Three lower bounds compared for a quadratic potential with a 1/r⁴ core in two dimensions

A particle in two dimensions has H = −∇² + V with V = r² + 1/(4r⁴) (ħ²/2m = 1). E₀ is its lowest energy. Bound E₀ by a solvable potential, by a factorization and by Temple's inequality.

Bounds are rounded outwards (lower ones down, upper ones up), and energy variances are rounded up. Gaps, percentages and ratios of misses come from the rounded numbers as printed.

The ground state has no node, so work among radial states. Here ∇²ψ = ψ″ + ψ′/r, with weight r.

The isotonic potential V₀ = r² + 4/(9r²) has levels eₙ = 4n + 10/3. Since
  r⁴(V − V₀ + 1/5) = r⁴/5 − 4r²/9 + 1/4 = (1/5)(r² − 10/9)² + 1/324 ≥ 0
min–max gives E₀ ≥ 10/3 − 1/5 = 47/15.

For real W(r), integrating ‖ψ′ + Wψ‖² by parts gives H = A†A + U, with A = d/dr + W and U = V + div W − W², where div W = W′ + W/r (it is enough to treat ψ that vanish near r = 0). As A†A ≥ 0, E₀ ≥ inf U, and a number lies under U if the difference can be written with no negative term. With W = b + a/r, U = r² − b² + (b − 2ab)/r − a²/r² + 1/(4r⁴), and inf U is largest near a = −2.30 and b = 2.28. For W = 9/4 − 9/(4r),
  div W = 9/(4r) and W² = 81/16 − 81/(8r) + 81/(16r²)
  U = r² − 81/16 + 99/(8r) − 81/(16r²) + 1/(4r⁴)
  r⁴(U − 3939/1225) = r⁶ − 162249r⁴/19600 + 99r³/8 − 81r²/16 + 1/4 = (r − 7/5)²[r(r − 9/20)²(r + 37/10) + (7149/9800)(r − 2/5)² + 271r/39200 + 1/245] + 827/62500 ≥ 0
so E₀ ≥ 3939/1225 > 3.21.

Let E₁ be the next level in this sector. The isotonic potential V₀ = r² + 1/r² has levels eₙ = 4n + 4. Since
  r⁴(V − V₀ + 1) = r⁴ − r² + 1/4 = (r² − 1/2)² ≥ 0
min–max gives E₁ ≥ 8 − 1 = 7. If E₁ ≥ ρ, then (H − E₀)(H − ρ) ≥ 0, so a state of mean energy η < ρ and variance σ² gives Temple's bounds η − σ²/(ρ − η) ≤ E₀ ≤ η.

For ψ = φ = r^(7/2) e^(−3r), (H + 9)ψ = (r² + 24/r − 49/(4r²) + 1/(4r⁴))φ. Averaging over the normalized φ², ⟨rⁿ⁺¹⟩/⟨rⁿ⟩ = (n + 9)/6, so ⟨1/r⁸⟩ = 1458/35, ⟨1/r⁶⟩ = 81/35, ⟨1/r⁵⟩ = 81/70, ⟨1/r⁴⟩ = 27/35, ⟨1/r³⟩ = 9/14, ⟨1/r²⟩ = 9/14, ⟨1/r⟩ = 3/4, ⟨r⟩ = 3/2, ⟨r²⟩ = 5/2 and ⟨r⁴⟩ = 55/6. Then
  (ψ, (H + 9)ψ) = ⟨r² + 24/r − 49/(4r²) + 1/(4r⁴)⟩ = 5/2 + 18 − 63/8 + 27/140 = 3589/280
  ‖(H + 9)ψ‖² = ⟨r⁴ + 48r − 49/2 + 1153/(2r²) − 588/r³ + 2401/(16r⁴) + 12/r⁵ − 49/(8r⁶) + 1/(16r⁸)⟩ = 55/6 + 72 − 49/2 + 10377/28 − 378 + 9261/80 + 486/35 − 567/40 + 729/280 = 281149/1680
so η = −9 + 3589/280 = 1069/280 and σ² = 281149/1680 − (3589/280)² < 3.06. Thus E₀ ≥ 1069/280 − 3.06/(7 − 1069/280) = 15835/5544 > 2.85.

So 3.21 ≤ E₀ ≤ 3.82, a gap of 25% of the zero-point energy (2.45). Numerically (uncertified) E₀ ≈ 3.642. On the same scale the lower bounds 3.13, 3.21 and 2.85 miss it by 21%, 18% and 32%, and the upper by 7.3%. Here the factorization comes 0.512/0.432 ≈ 1.2 times closer than the solvable potential.